Three-photon Rabi model with a Kerr term: can a converged truncation be trusted?

A doublet (σz = ±1, σ₊ = σ₋† = |↑⟩⟨↓|) couples to an untruncated oscillator a. In units of a's quantum,
H = a†a + 1.5σz + 0.002a†²a² + 0.05(a³ + a†³)(σ₊ + σ₋).
Among the states that H connects to |0,↓⟩ (no quanta), the lowest level seems to settle when a few are kept. Is that plateau the sector's ground energy?

Bounds are rounded outwards (lower ones down, upper ones up). Gaps and percentages come from the printed numbers.

a³σ₊ annihilates |0,↓⟩, and a†³σ₊ and a†³σ₋ alternately generate |0,↓⟩, |3,↑⟩, |6,↓⟩, |9,↑⟩, |12,↓⟩, …. In this chain d(n) = ⟨n|H|n⟩ and β(n) = ⟨n−1|H|n⟩², counting sites from 0.
|6j,↓⟩: d(2j) = 6j − 1.5 + 0.002(6j)(6j−1) = 0.072j² + 5.988j − 1.5, β(2j) = 0.0025(6j)(6j−1)(6j−2).
|6j+3,↑⟩: d(2j+1) = (6j+3) + 1.5 + 0.002(6j+3)(6j+2) = 0.072j² + 6.06j + 4.512, β(2j+1) = 0.0025(6j+3)(6j+2)(6j+1).
Thus d = −1.5, 4.512, 4.56, 10.644, 10.764, 16.92, 17.112, 23.34, … and β = 0, 0.015, 0.3, 1.26, 3.3, 6.825, 12.24, 19.95, ….

Cut after sites 1, 2, 3, 4, 6 and 8, the chain gives the upper bounds −1.50249397, −1.50251465, −1.50251501, −1.50251502, −1.50251502 and −1.50251502.

Further along, a flat wave of alternating sign has about this energy:
n | (d(n) + d(n+1))/2 | β(n+1) | β(n+2) | mean d minus both √β
2 | 7.602 | 1.26 | 3.3 | 4.66
4 | 13.842 | 6.825 | 12.24 | 7.73
10 | 33.426 | 81.84 | 107.1 | 14.0
20 | 68.946 | 595.665 | 686.4 | 18.3
40 | 150.786 | 4539.315 | 4882.5 | 13.5
100 | 482.706 | 68858.265 | 70930.8 | −46.0
200 | 1323.906 | 545416.515 | 553611.3 | −159
400 | 4086.306 | 4341633.015 | 4374222.3 | −88.8

For any weight q > 0, a link can lower the energy by at most qψ(n)² + (β/q)ψ(n−1)², by a completed square. So H ≥ diag R, with R(n) = d(n) − q(n) − β(n+1)/q(n+1) and q(0) = 0. The weights q(2j) = 0.00125(6j)(6j−1) and q(2j+1) = 0.00125(6j+3)(6j+2) give
R(2j) = 0.072j² + 5.988j − 1.5 − 0.00125(6j)(6j−1) − 2(6j+1) = 0.027j² − 6.0045j − 3.5,
R(2j+1) = 0.072j² + 6.06j + 4.512 − 0.00125(6j+3)(6j+2) − 2(6j+4) = 0.027j² − 5.9775j − 3.4955.
So the lowest energy is E ≥ R(222) = −337.3325.

Now keep up to 376 sites exact. Positive Schur pivots on those sites prove each lower bound. With S = d(0) − E ≈ 183:
last site kept | lower (pivots) | upper (chain cut there) | gap/S | time
46 | −338 (tail) | −1 | 1.8 | 9 ms
90 | −338 (tail) | −15 | 1.8 | 20 ms
151 | −338 (tail) | −84 | 1.4 | 20 ms
220 | −338 (tail) | −150 | 1.0 | 20 ms
295 | −301 | −182 | 0.65 | 30 ms
375 | −184.4865742 | −184.4865655 | 4.8e-8 | 40 ms
(tail): set by the least R further out.

So the plateau is misleading: E lies at least 182.98 below −1.50251502. The last trial state peaks on site 276, |828,↓⟩, with ⟨a†a⟩ ≈ 831 and ⟨σz⟩ ≈ −0.001, where the chain cut after site 8 has ⟨a†a⟩ ≈ 0.00129 and ⟨σz⟩ ≈ −0.999 (uncertified). The first bound is short by 84% of S.